A trapped atom with Weyl spin–orbit coupling

A spin-½ particle in three continuum dimensions has H = ½p² + ½r² + 2σ·p, with Pauli matrices σ and ħ = m = 1. Enclose E, the lowest level of total angular momentum J = 3/2.

Bounds, including intermediate ones, are rounded outwards (lower ones down, upper ones up). Relative gaps and percentages come from the printed numbers.

The oscillator states (n, ℓ) in this sector have ℓ = 1 or 2, and energy 2n + ℓ + 3/2. The term in σ·p joins (n, 1) to (n, 2), with the squared element 4(n + 5/2), and (n, 2) to (n + 1, 1), with 4(n + 1). The sector is a chain with energies aᵢ and bonds bᵢ from i to i + 1:
i | n, ℓ | aᵢ | bᵢ²
0 | 0, 1 | 2.5 | 10
1 | 0, 2 | 3.5 | 4
2 | 1, 1 | 4.5 | 14
3 | 1, 2 | 5.5 | 8
4 | 2, 1 | 6.5 | 18
5 | 2, 2 | 7.5 | 12
6 | 3, 1 | 8.5 | 22
7 | 3, 2 | 9.5 | 16
8 | 4, 1 | 10.5 | 26
9 | 4, 2 | 11.5 | 20
10 | 5, 1 | 12.5 | 30
11 | 5, 2 | 13.5 | 24
12 | 6, 1 | 14.5 | 34
13 | 6, 2 | 15.5 | 28

Since H = ½(p + 2σ)² + ½r² − 6, the diamagnetic inequality gives H ≥ 1.5 − 6 = −4.5.

Cutting the chain gives upper bounds. For lower bounds, Cauchy–Schwarz trades each bond b of the tail for shifts −w and −b²/w of its two sites. If the tail then stays above ε, there are at most as many levels below ε as negative pivots dᵢ = aᵢ − ε − bᵢ²/dᵢ₊₁.

Keep 6 sites, with w alternating between 2 and 2.6 from b₅ on. Site 6 becomes 8.5 − 2.6 − 12/2 ≥ −0.100, and site 7 becomes 9.5 − 2 − 22/2.6 ≥ −0.962. Every two sites these rise by 0 and 0.46. At ε = −0.968:
  d₅ = 8.468 − 2 ≈ 6.468
  d₄ = 7.468 − 18/6.468 ≈ 4.685
  d₃ = 6.468 − 8/4.685 ≈ 4.7604
  d₂ = 5.468 − 14/4.7604 ≈ 2.5271
  d₁ = 4.468 − 4/2.5271 ≈ 2.88516
  d₀ = 3.468 − 10/2.88516 ≈ 0.0020
With no negative pivots, E ≥ −0.968. The plain cut at ε = −0.941 has
  d₅ = 8.441
  d₄ = 7.441 − 18/8.441 ≈ 5.308551
  d₃ = 6.441 − 8/5.308551 ≈ 4.933997
  d₂ = 5.441 − 14/4.933997 ≈ 2.60354
  d₁ = 4.441 − 4/2.60354 ≈ 2.90463
  d₀ = 3.441 − 10/2.90463 ≈ −0.0018
With one negative pivot, E ≤ −0.941.

Keep 12 sites, with w alternating between 2 and 2.4 from b₁₁ on. Site 12 becomes 14.5 − 2.4 − 24/2 ≥ 0.1000000, and site 13 becomes 15.5 − 2 − 34/2.4 ≥ −0.6666667. Every two sites these rise by 0 and 0.33. At ε = −0.9624604:
  d₁₁ = 14.4624604 − 2 ≈ 12.46246
  d₁₀ = 13.4624604 − 30/12.46246 ≈ 11.05523
  d₉ = 12.4624604 − 20/11.05523 ≈ 10.653362
  d₈ = 11.4624604 − 26/10.653362 ≈ 9.0219163
  d₇ = 10.4624604 − 16/9.0219163 ≈ 8.68900125
  d₆ = 9.4624604 − 22/8.68900125 ≈ 6.93052383
  d₅ = 8.4624604 − 12/6.93052383 ≈ 6.73098955
  d₄ = 7.4624604 − 18/6.73098955 ≈ 4.78826222
  d₃ = 6.4624604 − 8/4.78826222 ≈ 4.791708124
  d₂ = 5.4624604 − 14/4.791708124 ≈ 2.540746548
  d₁ = 4.4624604 − 4/2.540746548 ≈ 2.888119975
  d₀ = 3.4624604 − 10/2.888119975 ≈ 0.00000036
With no negative pivots, E ≥ −0.9624604. The plain cut at ε = −0.9624573 has
  d₁₁ = 14.4624573
  d₁₀ = 13.4624573 − 30/14.4624573 ≈ 11.38812101
  d₉ = 12.4624573 − 20/11.38812101 ≈ 10.706241329
  d₈ = 11.4624573 − 26/10.706241329 ≈ 9.0339673005
  d₇ = 10.4624573 − 16/9.0339673005 ≈ 8.6913638847
  d₆ = 9.4624573 − 22/8.6913638847 ≈ 6.9312090067
  d₅ = 8.4624573 − 12/6.9312090067 ≈ 6.7311576107
  d₄ = 7.4624573 − 18/6.7311576107 ≈ 4.7883258889
  d₃ = 6.4624573 − 8/4.7883258889 ≈ 4.7917272399
  d₂ = 5.4624573 − 14/4.7917272399 ≈ 2.5407551039
  d₁ = 4.4624573 − 4/2.5407551039 ≈ 2.8881221766
  d₀ = 3.4624573 − 10/2.8881221766 ≈ −0.000000099
With one negative pivot, E ≤ −0.9624573.

In exact arithmetic, with gaps relative to the oscillator energy 1:
sites | first w | lower | upper | relative gap | seconds
1 | 3.8 | −1.4 | 2.6 | 4.0 | 0.02
2 | 2 | −1.3 | −0.2 | 1.1 | 0.04
3 | 3.2 | −1.04 | −0.55 | 0.49 | 0.04
4 | 2 | −1.02 | −0.81 | 0.21 | 0.04
5 | 2.8 | −0.969 | −0.894 | 0.075 | 0.04
6 | 2 | −0.968 | −0.941 | 0.027 | 0.04
8 | 2 | −0.9628 | −0.9607 | 0.0021 | 0.04
10 | 2 | −0.962472 | −0.962377 | 9.5e-5 | 0.04
12 | 2 | −0.9624604 | −0.9624573 | 3.1e-6 | 0.05
15 | 2.4 | −0.9624599969 | −0.9624599872 | 9.7e-9 | 0.04

The eigenstate's weights on sites 0 to 11 are about 0.2749, 0.3296, 0.2043, 0.1245, 0.0434, 0.0173, 0.0043, 0.0013, 2.5e-4, 5.7e-5, 9.2e-6 and 1.7e-6 (uncertified). Second-order perturbation theory from site 0 gives 2.5 − 10/1 ≈ −7.500, which is below the best lower bound by 654% of 1.

The lowest level at four values of J:
J | without σ·p | lower | upper
1/2 | 1.5 | −1.32489 | −1.32488
3/2 | 2.5 | −0.96247 | −0.96245
5/2 | 3.5 | −0.50001 | −0.49999
7/2 | 4.5 | 0.02666 | 0.02667
Of these, J = 1/2 is the lowest.